Choosing N-representability conditions beyond P, Q and G: 7 electrons in 6 orbitals of the radical [C]#CO with its C2–O bond stretched to 2.00 Å

The radical C₂HO (SMILES [C]#CO, with its heavy atoms numbered from the left), with its C2–O bond stretched from 1.30 to 2.00 Å. Bond lengths in Å: C1–C2 1.23. We keep 7 electrons in 6 localized ROHF/def2-SVP orbitals of the doublet, and freeze the other 14. Filled in the mean field: 1 = sp(C1), 2 = σ(C2–O), 3 = π(C1–C2). Half filled: 4 = π′(C1–C2). Empty: 5 = σ*(C2–O), 6 = π*(C1–C2).

H = Σ h_pq E_pq + ½ Σ (pq|rs)(E_pq E_rs − δ_qr E_ps), where E_pq = a_p†a_q + b_p†b_q, and a and b annihilate up and down electrons. Our bounds are for this finite model, defined by these rounded integrals, with h_pq = h_qp, (pq|rs) = (qp|rs) = (rs|pq) and all others zero. Repulsion integrals under 6 were replaced by their mean field. All energies are in millihartree.
h11 = −2638, h22 = −2557, h33 = −2796, h44 = −2796, h55 = −2295, h66 = −2504, h12 = 73, h14 = 13, h15 = −29, h23 = −3, h24 = −11, h25 = −381, h36 = 9, h45 = 20, h46 = 7, h56 = −6
(11|11) = 618, (11|22) = 208, (11|33) = 386, (11|44) = 372, (11|55) = 220, (11|66) = 461, (22|22) = 550, (22|33) = 330, (22|44) = 342, (22|55) = 556, (22|66) = 321, (33|33) = 494, (33|44) = 456, (33|55) = 349, (33|66) = 484, (44|44) = 505, (44|55) = 362, (44|66) = 449, (55|55) = 596, (55|66) = 339, (66|66) = 518
(13|13) = 26, (14|14) = 25, (15|15) = 11, (16|16) = 62, (23|23) = 15, (24|24) = 17, (25|25) = 199, (26|26) = 19, (34|34) = 21, (35|35) = 14, (36|36) = 133, (45|45) = 17, (46|46) = 15, (56|56) = 18
(11|12) = −9, (11|14) = 23, (11|15) = 49, (11|25) = 48, (11|36) = 122, (11|46) = −10, (22|12) = 7, (22|14) = −13, (22|15) = −35, (22|25) = −20, (22|36) = −89, (22|45) = 8, (22|46) = 7, (33|12) = −14, (33|15) = 10, (33|25) = 107, (33|36) = −22, (33|45) = −11, (44|12) = −15, (44|14) = −9, (44|15) = 8, (44|24) = 11, (44|25) = 111, (44|36) = −32, (44|45) = −10, (55|12) = 8, (55|14) = −13, (55|15) = −37, (55|25) = −29, (55|36) = −95, (55|46) = 8, (66|12) = −15, (66|15) = 19, (66|25) = 104, (66|36) = 22, (66|45) = −6
(12|25) = −23, (13|16) = 37, (14|24) = −6, (14|36) = 14, (15|25) = 13, (15|36) = 22, (16|26) = −12, (16|35) = 6, (23|26) = −15, (23|35) = 14, (23|56) = −15, (24|25) = 13, (24|36) = −10, (24|45) = 14, (25|36) = −42, (25|45) = −9, (26|35) = −14, (26|56) = 17, (35|56) = −15, (36|46) = −10

How cheaply can we bound the energy E of the lowest doublet to within 5? The variational 2-RDM (two-electron reduced density matrix) lower bound, or bootstrap, is a semidefinite program. Its unknowns are the one- and two-body moments (expectation values), and it minimizes ⟨H⟩ under conditions that the true state meets. The moments that it finds, the minimizer, need not be those of any state. They can be taken real, and averaged over spin rotations. For an open shell, averaging over rotations makes the program smaller but the bound weaker. We start with the sum rules ⟨N⟩ = 7, ⟨E_pq N⟩ = 7⟨E_pq⟩ and ⟨S²⟩ = ¾, and with ⟨O†O⟩ ≥ 0 for every O that removes two electrons (the P condition), adds two (Q) or moves one (G). At each step we try further conditions, going on to larger ones, up to a limit, if none gains much. We shortlist them by their results, and from that list keep the cheapest that meets the target, or else the cheapest that gains at least three quarters as much as the best.

For orbital 1, say, α1 = a1†a1, β1 = b1†b1, α1′ = 1 − α1, n1 = E11, m1 = 2 − n1, q1 = n1 − 1, S1 is its spin, and z1, s1 and d1 project on zero, single and double occupation. A configuration lists the number of electrons in each orbital. The upper bound comes from a truncated configuration-interaction (CI) trial state, here CISD (up to two electrons moved from 222100), at −11308.91. Its main configurations, with their weights rounded down, are 222100 89.8%, 202120 5.6%, 220102 1.9%, 212110 0.70%, 211111 0.52%, 022102 0.28%. We build several such states with the help of full CI, which is affordable here, and pick one with a small error. Full CI also guides the search, by showing how much is left to gain. Numbers are computed in floating point unless they are called proved. Proved bounds are rounded outwards. Unproved energies and gains can be off by 1 in their last digit, as we round them so that they add up. Working uses the printed numbers, an expectation value given without working uses the unrounded moments, and a 0 may be a small number rounded.

Step 1. P, Q and G give −11328.12, which leaves a gap of 19.21. We show a few of the moments, rounded, in units of 10⁻³. We mostly pick ones that differ a lot from the trial state's, or that a test below depends on.
moment | meaning | trial state | minimizer
d6 | π*(C1–C2) doubly occupied | 23 | 41
q4 | excess electrons in π′(C1–C2) | 4 | 124
s4 | π′(C1–C2) singly occupied | 995 | 872
S2·S4 | spin correlation of σ(C2–O) and π′(C1–C2) | −4 | 7
S3·S6 | spin correlation of π(C1–C2) and π*(C1–C2) | −3 | −15
S4·S5 | spin correlation of π′(C1–C2) and σ*(C2–O) | −4 | 6
E63 | an electron from π(C1–C2) to π*(C1–C2) | 23 | 49
Against the trial state, the minimizer changes the terms of H that move no electrons by +35.8. Among the others, it saves most on moving an electron from π(C1–C2) to π*(C1–C2) (−12.5), then a pair from σ(C2–O) to σ*(C2–O) (−7.5), then a pair from π(C1–C2) to π*(C1–C2) (−7.4).

Erdahl's T1 condition is ⟨O†O + OO†⟩ ≥ 0 for any sum O of products of three annihilators. The three-body terms cancel. T2 is like T1, but for products of a creator followed by two annihilators. The negative eigenvalues of the whole T1 matrix, over spin orbitals, add up to −462 in those units, with most weight on products of the orbitals 245 (14%), 136 (14%), 236 (13%) and 256 (11%). Those of T2 add up to −1859, led by 6†36 (5%), 3†25 (5%), 5†25 (4%) and 2†25 (4%).

To find the numbered tests, we scan thousands of simple inequalities at the minimizer, and pick a few that it breaks, favouring short ones with a large estimated gain.

(1) W = 2 S3·S6 + S5·S6 vanishes unless π*(C1–C2) has an unpaired electron. If only orbital 3 has one too, W ≥ −3/2, and if only 5 has, W ≥ −¾. If both have, W is ¾ in the quartet and −¾ ± ½√3 in the doublets. So, rounding down, W ≥ −(13/8) s6.
⟨(13/8) s6 + 2 S3·S6 + S5·S6⟩ = (13/8)(8) + 2(−15) + (−4) = −21, which is impossible. The trial state gives 4.9. Mixing in 21/25.9 ≈ 81% of the trial state would repair it, so alone it can close at most that much of the gap.

(2) While π′(C1–C2) holds one electron, the other orbitals have spin 0 or 1, to make ½ in all. Then S4·S = ½(S² + S4² − (S − S4)²) is ¾ or −¼. So S4·S ≤ ¾ s4.
⟨S4·S⟩ = ⟨¾ s4 + S1·S4 + S2·S4 + S3·S4 + S4·S5 + S4·S6⟩ = ¾(872) + 2 + 7 + 6 + 6 + 0 = 675
⟨¾ s4 − S4·S⟩ = ¾(872) − 675 = −21, which is impossible. The trial state gives 7.3. So alone it can close at most 21/28.3 ≈ 74% of the gap.

T2′ extends T2 by letting each of its two squares add its own single annihilators, on any of the same orbitals, to O. Braces limit O to some orbitals. Three sets in braces give the orbitals for each of O's three factors. Doublet or quartet limits O to that spin.
A condition's cost is its number of Lagrange multipliers: one for an equation or inequality, and r(r + 1)/2 for each spin block with r rows, which makes 2034 for P, Q and G. Its least eigenvalue is that of its matrix at the current minimizer, in the moments' units, with a row for each distinct product of operators. Its gain is the rise in the bound when we add it and solve again.
To search for good orbitals for a type of condition, we estimate the gains of many choices, solve with up to three of the most promising, and list the best. Other candidates may just take the orbitals of a numbered test. In all we solve with 12 conditions, and list 8.
condition | cost | least eigenvalue | gain
(2) alone | 1 | – | 0.26
(1) alone | 1 | – | 1.18
(2) for every choice of orbitals | 6 | – | 0.26
(1) for every choice of orbitals | 120 | – | 1.18
T1 on {6}{1,2,3}{1,3,4} | 126 | −16 | 3.16
quartet T1 | 210 | −16 | 2.49
T1 on {1,2,3,6} | 220 | −17 | 3.14
T2′ on {5,6}†{6}{1,2,3,5} | 387 | −12 | 2.78
We keep T1 on {6}{1,2,3}{1,3,4}, and the gap falls to 16.05.

Step 2. The unit is now 10⁻⁴.
moment | meaning | trial state | minimizer
s4 | π′(C1–C2) singly occupied | 9953 | 9139
m2n5 | holes in σ(C2–O) times electrons in σ*(C2–O) | 2436 | 3028
m3q4 | holes in π(C1–C2) times excess electrons in π′(C1–C2) | 18 | 844
S2·S4 | spin correlation of σ(C2–O) and π′(C1–C2) | −38 | 97
E63 | an electron from π(C1–C2) to π*(C1–C2) | 226 | 426

The negative eigenvalues of T1 add up to −2770, led by 245 (17%), 256 (12%), 235 (12%) and 125 (10%). Those of T2 add up to −13315, led by 4†25 (5%), 2†24 (5%), 2†25 (5%) and 5†25 (4%).

(3) This tests the amplitude for moving an electron from σ(C2–O) to σ*(C2–O) with the T2 operators u = a4†a2a5, v = b4†a2b2 and w = b4†a5b5, writing (u,v) for ⟨u†v + vu†⟩.
(u,u) = ⟨α2α4′α5 + α2′α4α5′⟩ = ⟨¼ m2 + ¼ n5 + ¼ m2q4 − ¼ m2n5 − ¼ q4n5 − ⅓ S2·S4 + ⅓ S2·S5 − ⅓ S4·S5⟩ = ¼(1574) + ¼(1649) + ¼(45) − ¼(3028) − ¼(120) − ⅓(97) + ⅓(21) − ⅓(30) ≈ −5.3, which is already impossible
(v,v) = ⟨α2β2β4′ + α2′β2′β4⟩ = ⟨½ − ½ m2 − ½ q4 + z2 + ½ m2q4⟩ = 5000 − ½(1574) − ½(818) + 707 + ½(45) = 4533.5
(w,w) = ⟨β4′α5β5 + β4α5′β5′⟩ = ⟨½ + ½ q4 − ½ n5 + d5 − ½ q4n5⟩ = 5000 + ½(818) − ½(1649) + 755 − ½(120) = 5279.5
(u,v) = ⟨a5†b4†b2a4⟩ = ⟨⅙ E52 + ⅙ E52q4 + ⅓ E42E54⟩ = ⅙(13) + ⅙(−25) + ⅓(−2027) ≈ −678
(u,w) = ⟨−a4†b5†b4a2⟩ = ⟨−⅙ E52 − ⅙ E52q4 − ⅓ E42E54⟩ = −⅙(13) − ⅙(−25) − ⅓(−2027) ≈ 678
(v,w) = ⟨a5†b5†b2a2⟩ = ⟨½ E52²⟩ = ½(−4923) = −2461.5
For O = 11u + v − w, (O,O) = 121(−5.3) + 4533.5 + 5279.5 + 22(−678) − 22(678) − 2(−2461.5) ≈ −15737, which is impossible. The trial state gives 6058.

(4) The spin of π′(C1–C2) can couple to σ(C2–O) only while that holds one electron, and S2·S4 is −¾ in a singlet and ¼ in a triplet. So S2·S4 ≤ ¼ s2.
⟨¼ s2 − S2·S4⟩ = ¼(161) − 97 ≈ −57, which is impossible. The trial state gives 74.

(5) An odd number of electrons in sp(C1), π(C1–C2), π′(C1–C2) and π*(C1–C2) leaves a net spin. With Y = m1 + m3 − q4 − n6 and T = S1 + S3 − S4 + S6, Y + 2Tz is odd, so its square is at least 1, and averaging over rotations gives 3Y² + 4T² ≥ 3.
⟨Y²⟩ = ⟨1 + m1 + m3 + n6 + 2 z1 + 2 z3 − s4 + 2 d6 + 2 m1m3 − 2 m1q4 − 2 m1n6 − 2 m3q4 − 2 m3n6 + 2 q4n6⟩ = 10000 + 738 + 1034 + 879 + 2(78) + 2(358) − 9139 + 2(370) + 2(558) − 2(631) − 2(725) − 2(844) − 2(1413) + 2(540) = 94
⟨T²⟩ = ⟨¾ s1 + ¾ s3 + ¾ s4 + ¾ s6 + 2 S1·S3 − 2 S1·S4 + 2 S1·S6 − 2 S3·S4 + 2 S3·S6 − 2 S4·S6⟩ = ¾(581) + ¾(318) + ¾(9139) + ¾(140) + 2(−33) − 2(17) + 2(19) − 2(22) + 2(−114) − 2(−14) = 7327.5
⟨3Y² + 4T² − 3⟩ = 3(94) + 4(7327.5) − 30000 = −408, which is impossible. The trial state gives 563. So alone it can close at most 408/971 ≈ 42% of the gap.

We can ask that a few orbitals have a positive reduced density matrix, with only the electron numbers and spins that the other orbitals can complete. Its higher moments are new unknowns, shared with any other condition on those orbitals. A triangle inequality says that the probabilities of an occupation pattern on three spin orbitals and of its opposite have a nonnegative sum. A density matrix has a row for each allowed state. Higher moments are chosen to make the least eigenvalue as large as possible, even where kept conditions share them.
We solve with 23 conditions, and list 12. From a long list like this one we also drop some at random, but never the best of all.
condition | cost | least eigenvalue | gain
(5) alone | 1 | – | 0.09
(3) with any coefficients | 6 | −129 | 0.94
T2 on {4}†{2,5}{2,5} | 11 | −236 | 0.96
density matrix of {2,4} | 15 | −38 | 0.12
(4) for every choice of orbitals | 30 | – | 0.06
T1 on {1,2,3,6} | 220 | −42 | 0.28
T1 on {1,2,4}{2,5,6}{2,5,6} | 328 | −215 | 1.90
T2 on {1,2,5}†{1,4}{2,5} | 378 | −291 | 1.26
all triangle inequalities | 440 | −12 | 0.06
T1 on {2,3,4,5,6} | 875 | −224 | 3.49
T1 on {2,5}{2,3,5,6}{1,2,3,4,5} | 925 | −220 | 4.85
T2 on {1,3,4,5,6}†{2,5}{1,2,5} | 940 | −287 | 3.03
The last addition has cut the gain of T1 on {1,2,3,6} from 3.14 to 0.28. We keep T1 on {2,5}{2,3,5,6}{1,2,3,4,5}, and the gap falls to 11.20.

Step 3.
moment | meaning | trial state | minimizer
d6 | π*(C1–C2) doubly occupied | 230 | 335
q4 | excess electrons in π′(C1–C2) | 37 | 674
s4 | π′(C1–C2) singly occupied | 9953 | 9294
E63 | an electron from π(C1–C2) to π*(C1–C2) | 226 | 395
E23E65 | electrons from π(C1–C2) to σ(C2–O) and from σ*(C2–O) to π*(C1–C2) | 534 | 841

The negative eigenvalues of T1 add up to −768, led by 166 (16%), 136 (14%), 346 (12%) and 245 (11%). Those of T2 add up to −5026, led by 3†16 (11%), 6†36 (8%), 4†25 (4%) and 2†25 (3%).

(6) This tests the amplitude for moving two electrons from π(C1–C2) and σ*(C2–O) to σ(C2–O) and π*(C1–C2) with the T2 operators u = b6†a3a6, v = b5†a2a6 and w = b4†a4a6.
(u,u) = ⟨α3α6β6′ + α3′α6′β6⟩ = ⟨½ n6 − d6 + ⅔ S3·S6⟩ = 25
(v,v) = ⟨α2β5′α6 + α2′β5α6′⟩ = ⟨½ n6 + ¼ m2n5 − ¼ m2n6 − ¼ n5n6 + ⅓ S2·S5 + ⅓ S2·S6 + ⅓ S5·S6⟩ = 896
(w,w) = ⟨α4β4′α6 + α4′β4α6′⟩ = ⟨½ s4 + ⅔ S4·S6⟩ = 4650
(u,v) = ⟨−a2†b6†b5a3⟩ = ⟨−⅓ E23E65 − ⅙ E63E25⟩ = −228
(u,w) = ⟨−a4†b6†b4a3⟩ = ⟨−⅙ E63 − ⅙ E63q4 − ⅓ E43E64⟩ = 46
(v,w) = ⟨−a4†b5†b4a2⟩ = ⟨−⅙ E52 − ⅙ E52q4 − ⅓ E42E54⟩ = 622
For O = 18u + 5v − w, (O,O) = 324(25) + 25(896) + 4650 + 180(−228) − 36(46) − 10(622) = −13766, which is impossible. The trial state gives 7633.

We solve with 13 conditions, and list 9.
condition | cost | least eigenvalue | gain
(6) with any coefficients | 6 | −40 | 0.17
quartet T1 | 210 | −24 | 0.10
density matrices of {1,3,6}, {2,4,5} and {3,4,6} | 312 | −5.2 | 1.32
density matrix of {1,3,4,6} | 846 | −3.4 | 1.71
T1 on {2,3,4,5,6} | 875 | −49 | 0.34
T2 on {3,6}†{1,4,5}{1,3,4,6} | 991 | −43 | 0.19
T1 on {1,6}{1,2,3,6}{2,3,4,5,6} | 1008 | −74 | 0.87
T2 on {3,5,6}†{1,5,6}{2,3,5,6} | 2208 | −60 | 0.64
all of T1 | 2695 | −81 | 1.79
We keep the density matrix of {1,3,4,6}, and the gap falls to 9.49.

Step 4.
moment | meaning | trial state | minimizer
d6 | π*(C1–C2) doubly occupied | 230 | 308
q4 | excess electrons in π′(C1–C2) | 37 | 551
s4 | π′(C1–C2) singly occupied | 9953 | 9415
S3·S6 | spin correlation of π(C1–C2) and π*(C1–C2) | −28 | −85
E63 | an electron from π(C1–C2) to π*(C1–C2) | 226 | 449
Against the trial state, the minimizer changes the terms of H that move no electrons by +22.7. Among the others, it saves most on moving an electron from π(C1–C2) to π*(C1–C2) (−6.6), then a pair from σ(C2–O) to σ*(C2–O) (−5.5), then a pair from π(C1–C2) to π*(C1–C2) (−4.3).

The negative eigenvalues of T1 add up to −521, led by 245 (20%), 346 (15%), 356 (8%) and 136 (8%). Those of T2 add up to −3037, led by 6†36 (7%), 4†25 (6%), 5†45 (6%) and 2†25 (5%).

(7) This tests the amplitude for moving two electrons from π(C1–C2) and σ*(C2–O) to σ(C2–O) and π*(C1–C2) with the T2 operators u = b6†a3a6, v = b5†a2a6, w = b1†a1a3 and x = b1†a1a6.
(u,u) = ⟨α3α6β6′ + α3′α6′β6⟩ = ⟨½ n6 − d6 + ⅔ S3·S6⟩ = 14
(v,v) = ⟨α2β5′α6 + α2′β5α6′⟩ = ⟨½ n6 + ¼ m2n5 − ¼ m2n6 − ¼ n5n6 + ⅓ S2·S5 + ⅓ S2·S6 + ⅓ S5·S6⟩ = 894
(w,w) = ⟨α1β1′α3 + α1′β1α3′⟩ = ⟨½ m1 − z1 + ⅔ S1·S3⟩ = 173
(x,x) = ⟨α1β1′α6 + α1′β1α6′⟩ = ⟨½ m1 − z1 + ⅔ S1·S6⟩ = 210
(u,v) = ⟨−a2†b6†b5a3⟩ = ⟨−⅓ E23E65 − ⅙ E63E25⟩ = −203
(u,w) = ⟨a1†b6†b1a6⟩ = ⟨−⅔ S1·S6⟩ = −15
(u,x) = ⟨−a1†b6†b1a3⟩ = ⟨⅙ E63m1 − ⅓ E61E13⟩ = 26
(v,w) = 0
(v,x) = ⟨−a1†b5†b1a2⟩ = ⟨⅙ E52m1 − ⅓ E51E12⟩ = 13
(w,x) = ⟨−a6†a3α1′ + a6†a3β1′⟩ = ⟨⅙ E63m1 − ⅓ E61E13⟩ = 26
For O = 9u + 2v + w − x, (O,O) = 81(14) + 4(894) + 173 + 210 + 36(−203) + 18(−15) − 18(26) + 4(0) − 4(13) − 2(26) = −3057, which is impossible. The trial state gives 649.

We solve with 18 conditions, and list 11.
condition | cost | least eigenvalue | gain
(7) with any coefficients | 10 | −35 | 0.31
T1 on {1,2,4,5} | 220 | −48 | 0.20
all triangle inequalities | 440 | 4.6 | 0.00
T2 on {1,5,6}†{1,6}{1,2,3} | 681 | −36 | 0.32
T2 on {1,2,4,5,6}†{6}{1,2,3,4,5} | 1600 | −41 | 0.43
all of T1 | 2695 | −61 | 0.94
T2′ on {1,2,4,5} | 2928 | −85 | 0.41
T2′ on {1,2,3,4,5,6}†{2,3,5}{2,3,5,6} | 5919 | −68 | 0.70
T2 on {1,2,3,4,5,6}†{2,3,4}{2,5,6} | 6429 | −58 | 0.85
T2′ on {1,2,3,5,6} | 10455 | −82 | 1.87
T2 on {1,2,3,4,5,6}†{3,5,6}{1,2,3,4,6} | 14874 | −78 | 1.64
We keep T2′ on {1,2,3,5,6}, and the gap falls to 7.62.

Step 5.
moment | meaning | trial state | minimizer
m1 | holes in sp(C1) | 138 | 391
q4 | excess electrons in π′(C1–C2) | 37 | 361
s4 | π′(C1–C2) singly occupied | 9953 | 9600
E63 | an electron from π(C1–C2) to π*(C1–C2) | 226 | 417
E52² | a pair from σ(C2–O) to σ*(C2–O) | −4519 | −4817

The negative eigenvalues of T1 add up to −401, led by 245 (26%), 346 (17%), 356 (14%) and 244 (4%). Those of T2 add up to −1972, led by 5†45 (10%), 4†25 (9%), 5†25 (6%) and 2†25 (6%).

Three-positivity is ⟨O†O⟩ ≥ 0 for every O with terms of degree one and three, with the three-body moments as new unknowns.
We solve with 7 conditions, and list 5.
condition | cost | least eigenvalue | gain
quartet T1 | 210 | −8.4 | 0.01
all triangle inequalities | 440 | 27 | 0.00
three-positivity on {2,4,5} | 1094 | −14 | 0.10
density matrices of {1,2,4,5} and {2,4,5,6} | 1692 | −2.6 | 1.15
T2 on {1,2,3,4,5,6}†{3,5,6}{1,2,3,4,6} | 14874 | −73 | 0.39
We keep the density matrices of {1,2,4,5} and {2,4,5,6}, and the gap falls to 6.47.

Step 6.
moment | meaning | trial state | minimizer
m3 | holes in π(C1–C2) | 491 | 799
q4 | excess electrons in π′(C1–C2) | 37 | 297
s4 | π′(C1–C2) singly occupied | 9953 | 9672
E52² | a pair from σ(C2–O) to σ*(C2–O) | −4519 | −4772
E63² | a pair from π(C1–C2) to π*(C1–C2) | −2659 | −2989

The negative eigenvalues of T1 add up to −123, led by 346 (15%), 156 (11%), 445 (10%) and 245 (8%). Those of T2 add up to −772, led by 4†25 (6%), 2†25 (6%), 3†16 (5%) and 2†24 (5%).

We solve with 6 conditions, and list 5.
condition | cost | least eigenvalue | gain
all triangle inequalities | 440 | 22 | 0.00
all of T1 | 2695 | −25 | 0.09
three-positivity on {1,2,3,4} | 5732 | −0.04 | 0.01
T2 on {2,3,4,6}†{1,2,3,4,5,6}{1,2,3,4,5,6} | 12270 | −23 | 0.10
all of T2′ | 30201 | −79 | 1.71
We keep all of T2′, and the gap falls to 4.76.

These six additions cost 44245, and meet the target. Leaving out each addition in turn would lose 0.00, 0.00, 0.00, 0.00, 0.07 and 1.71. So T2′ on {1,2,3,5,6}, the costliest that the target can spare, could now be dropped, which would save 10455 and leave a gap of 4.76. For comparison, P, Q and G would leave 9.41 with all of T1 at a cost of 2695, or 4.83 with all of T2′ at a cost of 30201.

For the member of the multiplet with Sz = S, which S₊ annihilates, instead of the average over rotations, P, Q and G alone would cost 5772 and leave an energy gap of 12.61.

For the conditions that we kept, the Lagrange multipliers write H as a constant plus terms with nonnegative expectation values (a sum-of-squares certificate, too long to print). Rounding them and the trial state, checking in exact arithmetic and rounding the result outwards proves −11313.67 ≤ E ≤ −11308.90.
Evaluating the certificate in the trial state shows where the remaining gap is, rounded so as to add up: 0.34 in Q, 0.68 in G, 0.80 in the density matrices of {1,2,4,5} and {2,4,5,6} and 2.94 in all of T2′. The other conditions have under 0.01 each. Full CI gives −11313.23, so 4.32 of the gap is the trial state's own error.